Testing whether energies add for a quadratic-plus-quartic potential on the line

(a) A particle on the line has H = −d²/dx² + V with V = 2x⁴ − 4x² (ħ²/2m = 1). E₀ is its lowest energy among odd states. Writing ψ = xf(|x|) makes f a radial function in 3 dimensions, with ∇²f = f″ + 2f′/x and weight x². Below, x stands for |x|. Let e₁ and e₂ be the corresponding energies with V replaced by V₁ = x⁴ − 4x² and by V₂ = x⁴. Prove or refute the claim E₀ ≥ e₁ + e₂.
(b) As in (a), with V = 4x⁴ − 4x², V₁ = 2x⁴ − 4x² and V₂ = 2x⁴.

Bounds are rounded outwards (lower ones down, upper ones up). Percentages and bounds on e₁ + e₂ come from the rounded numbers as printed.

(a) Adding the two Hamiltonians counts the kinetic energy twice, so the claim is not automatic. For real W(x), integrating ‖f′ + Wf‖² by parts gives H = A†A + U, with A = d/dx + W and U = V + div W − W², where div W = W′ + 2W/x (it is enough to treat f that vanish near x = 0). As A†A ≥ 0, H ≥ inf U, and a number lies under U if the difference can be written with no negative term.

For V₁. With W = bx² + ax, U = (1 − b²)x⁴ − 2abx³ − (a² + 4)x² + 4bx + 3a, and inf U is largest near a = −0.544 and b = 0.906. For W = 9x²/10 − 11x/20,
  div W = 18x/5 − 33/20 and W² = 81x⁴/100 − 99x³/100 + 121x²/400
  U = 19x⁴/100 + 99x³/100 − 1721x²/400 + 18x/5 − 33/20
  U + 33/20 = 19x⁴/100 + 99x³/100 − 1721x²/400 + 18x/5 = x(x − 3/2)²(19x/100 + 911/600) + (1/24)x(x − 21/10)² ≥ 0
so e₁ ≥ −33/20 = −1.65.

For V₂. With W = bx² + ax, U = (1 − b²)x⁴ − 2abx³ − a²x² + 4bx + 3a, and inf U is largest near a = 1.19 and b = 0.354. For W = x²/4 + 5x/4,
  div W = x + 15/4 and W² = x⁴/16 + 5x³/8 + 25x²/16
  U = 15x⁴/16 − 5x³/8 − 25x²/16 + x + 15/4
  U − 69/20 = 15x⁴/16 − 5x³/8 − 25x²/16 + x + 3/10 = x(x − 11/10)²(15x/16 + 23/16) + (149/320)(x − 4/5)² + 9x/1600 + 1/500 ≥ 0
so e₂ ≥ 69/20 = 3.45.

For V. The state f = e^(−ax²/2) has ⟨xⁿ⁺²⟩/⟨xⁿ⟩ = (n + 3)/(2a), and kinetic energy 3a/2. So ⟨H⟩ = 3a/2 + 15/(2a²) − 6/a, which has a minimum near a = 1.56, and a = 3/2 gives E₀ ≤ 9/4 + 10/3 − 4 = 19/12 < 1.59.

So E₀ ≤ 1.59 < 1.80 ≤ e₁ + e₂, and the claim is false. Numerically (uncertified) e₁ ≈ −1.248, e₂ ≈ 3.800 and E₀ ≈ 1.323, so the sum is off by 37% of the height above the bottom of the well (3.32).

(b) For V₁. With W = bx² + a/x, U = (2 − b²)x⁴ − 4x² + (4b − 2ab)x + (a − a²)/x², and inf U is largest near a = 0.0168 and b = 1.13. For W = 7x²/6 + 1/(60x),
  div W = 14x/3 + 1/(60x²) and W² = 49x⁴/36 + 7x/180 + 1/(3600x²)
  U = 23x⁴/36 − 4x² + 833x/180 + 59/(3600x²)
  x²(U − 21/20) = 23x⁶/36 − 4x⁴ + 833x³/180 − 21x²/20 + 59/3600 = (x − 1/5)²[(x − 4/3)²(23x²/36 + 529x/270 + 149/900) + 799x/121500 + 323/10125] + 107x/12500 + 167/50000 ≥ 0
so e₁ ≥ 21/20 = 1.05.

For V₂. With W = ax, U = 2x⁴ − a²x² + 3a, and inf U is largest near a = 1.82. For W = 2x,
  div W = 6 and W² = 4x²
  U = 2x⁴ − 4x² + 6
  U − 4 = 2x⁴ − 4x² + 2 = 2(x² − 1)² ≥ 0
so e₂ ≥ 4.

For V. The state f = e^(−ax²/2) has ⟨xⁿ⁺²⟩/⟨xⁿ⟩ = (n + 3)/(2a), and kinetic energy 3a/2. So ⟨H⟩ = 3a/2 + 15/a² − 6/a, which has a minimum near a = 2.23, and a = 2 gives E₀ ≤ 3 + 15/4 − 3 = 15/4 = 3.75.

So E₀ ≤ 3.75 < 5.05 ≤ e₁ + e₂, and the claim is false. Numerically (uncertified) e₁ ≈ 1.323, e₂ ≈ 4.787 and E₀ ≈ 3.489, so the sum is off by 58% of the height above the bottom of the well (4.49).